A particle in a polyiamond of 35 triangles

·· ·· ·· ·· ·· ·· ·· ·· ▲A ·· ·· ··
·· ·· ·· ▲B ·· ▲C ▼D ▲E ▼F ▲G ·· ··
·· ·· ▲H ▼I ▲J ▼K ▲L ▼M ▲N ▼O ▲P ··
▼Q ▲R ▼S ▲T ▼U ▲V ▼W ▲X ▼Y ▲Z ▼a ··
·· ·· ·· ▼b ·· ▼c ▲d ▼e ▲f ▼g ▲h ▼i

These equilateral triangles of side 1 are joined along their common edges. Bound the lowest eigenvalue λ₁ of the continuum −∇² with hard walls. Then enclose the next levels.

Bounds are rounded outwards (lower ones down, upper ones up), and the tabulated levels μ are rounded down. Gaps and ratios come from the printed bounds.

The area is 35√3/4, so Faber–Krahn gives λ₁ ≥ 1.198. Along the three lattice directions, chord lengths ℓ are at most (6, 4, 4) in U, V, W, X and Y; (5, 4, 4) in J, K, L, M and N; (4, 4, 4) in c, d and e. Each chord costs at least π²/ℓ², |∇ψ|² is 2/3 of the three squared derivatives' sum, and no triangle, listed or not, has a smaller Σ1/ℓ² than the first, so λ₁ ≥ (2π²/3)(1/36 + 1/16 + 1/16) ≥ 1.005.

Crouzeix–Raviart functions are linear on each triangle and match only at edge midpoints. Their lowest level μ obeys μu = 16u − 4s, where s sums u over the other edges of an edge's two triangles. By Collatz–Wielandt, the largest s/u for any positive u on the 42 inner edges bounds μ from below:

edge | u | s | s/u ≤
AF | 19 | 42 + 27 = 69 | 3.632
BI | 20 | 24 + 48 = 72 | 3.600
CD | 23 | 47 + 37 = 84 | 3.653
CK | 47 | 23 + 66 + 82 = 171 | 3.639
DE | 37 | 23 + 42 + 69 = 134 | 3.622
EF | 42 | 19 + 37 + 69 + 27 = 152 | 3.620
EM | 69 | 37 + 42 + 90 + 83 = 252 | 3.653
FG | 27 | 19 + 42 + 34 = 95 | 3.519
GO | 34 | 27 + 63 + 32 = 122 | 3.589
HI | 24 | 20 + 19 + 48 = 87 | 3.625
HS | 19 | 24 + 15 + 30 = 69 | 3.632
IJ | 48 | 20 + 24 + 66 + 64 = 174 | 3.625
JK | 66 | 47 + 48 + 64 + 82 = 241 | 3.652
JU | 64 | 48 + 66 + 51 + 68 = 233 | 3.641
KL | 82 | 47 + 66 + 90 + 94 = 297 | 3.622
LM | 90 | 69 + 82 + 94 + 83 = 328 | 3.645
LW | 94 | 82 + 90 + 82 + 89 = 343 | 3.649
MN | 83 | 69 + 90 + 63 + 81 = 303 | 3.651
NO | 63 | 34 + 83 + 81 + 32 = 230 | 3.651
NY | 81 | 83 + 63 + 83 + 66 = 295 | 3.642
OP | 32 | 34 + 63 + 19 = 116 | 3.625
Pa | 19 | 32 + 35 = 67 | 3.527
QR | 5 | 15 | 3.000
RS | 15 | 19 + 5 + 30 = 54 | 3.600
ST | 30 | 19 + 15 + 51 + 23 = 108 | 3.600
TU | 51 | 64 + 30 + 23 + 68 = 185 | 3.628
Tb | 23 | 30 + 51 = 81 | 3.522
UV | 68 | 64 + 51 + 82 + 48 = 245 | 3.603
VW | 82 | 94 + 68 + 48 + 89 = 299 | 3.647
Vc | 48 | 68 + 82 + 23 = 173 | 3.605
WX | 89 | 94 + 82 + 83 + 66 = 325 | 3.652
XY | 83 | 81 + 89 + 66 + 66 = 302 | 3.639
Xe | 66 | 89 + 83 + 34 + 35 = 241 | 3.652
YZ | 66 | 81 + 83 + 35 + 41 = 240 | 3.637
Za | 35 | 19 + 66 + 41 = 126 | 3.600
Zg | 41 | 66 + 35 + 27 + 21 = 149 | 3.635
cd | 23 | 48 + 34 = 82 | 3.566
de | 34 | 66 + 23 + 35 = 124 | 3.648
ef | 35 | 66 + 34 + 27 = 127 | 3.629
fg | 27 | 41 + 35 + 21 = 97 | 3.593
gh | 21 | 41 + 27 + 6 = 74 | 3.524
hi | 6 | 21 | 3.500

So μ ≥ 16 − 4×84/23 = 32/23, from CD and EM. Liu's bound 1/λ₁ ≤ 1/μ + (0.1893h)² allows for what such functions miss on triangles of side h. With h = 1 it gives λ₁ ≥ 1.325. From above, take a continuous piecewise linear ψ with these values on the lattice with h = 1/2, where dots lie on the wall:

                                     ·
                                   ·   ·
                 ·       ·   ·   ·   2   ·
               ·   ·   ·   5   7   8   5   ·
             ·   1   ·   8  12  14  12   7   ·
           ·   2   5   9  15  18  18  14   7   ·
 ·   ·   ·   2   5   9  14  19  20  18  12   5   ·
   ·   0   1   3   5   9  15  18  18  14   7   ·
     ·   ·   ·   1   ·   8  12  14  12   8   ·   ·   ·
               ·   ·   ·   5   7   7   5   3   0   ·
                 ·       ·   ·   ·   ·   ·   ·   ·

With Σψ² = 5557 and Σψψ′ = 14960 over neighbouring pairs, λ₁ ≤ 32(16671 − 14960)/(16671 + 14960) ≤ 1.731. On finer meshes, the same two methods give:

h | edges | μ | lower | upper | gap/upper | time
1/2 | 189 | 1.5559 | 1.534 | 1.720 | 11% | 30 ms
1/4 | 798 | 1.596 | 1.590 | 1.658 | 4.1% | 50 ms
1/8 | 3276 | 1.612 | 1.610 | 1.636 | 1.6% | 0.1 s
1/16 | 13272 | 1.61848 | 1.6181 | 1.6282 | 0.62% | 1.2 s (also bounding λ₂ to λ₉)

The finest mesh also proves λ₂ ≥ ρ = 3.5. For a normalized trial state u of energy Λ < ρ and a field σ with div σ = −Λu, let η² = ∫|σ − ∇u|². Lehmann–Goerisch gives 1/λ₁ ≤ 1/Λ + ρη²/(Λ²(ρ − Λ)).

degree | triangles | η² | lower | upper Λ | gap/upper | time
2 | 140 | 0.018 | 1.602 | 1.636 | 2.1% | 20 ms
4 | 140 | 0.00465 | 1.6173 | 1.6260 | 0.54% | 30 ms
2 | 268, graded | 0.00254 | 1.6205 | 1.625327 | 0.30% | 20 ms
4 | 396, graded | 2.2×10⁻⁵ | 1.623070 | 1.623112 | 0.0026% | 50 ms

With λ₆ ≥ 7.98 and five trial states of degree 4, the matrix form of the same bound gives:

level | Liu, h = 1/16 | lower | upper | upper over λ₁'s
2 | 3.501 | 3.52120 | 3.52155 | 2.17
3 | 4.285 | 4.29432 | 4.29443 | 2.65
4 | 5.503 | 5.51896 | 5.51924 | 3.40
5 | 7.458 | 7.4889 | 7.4929 | 4.62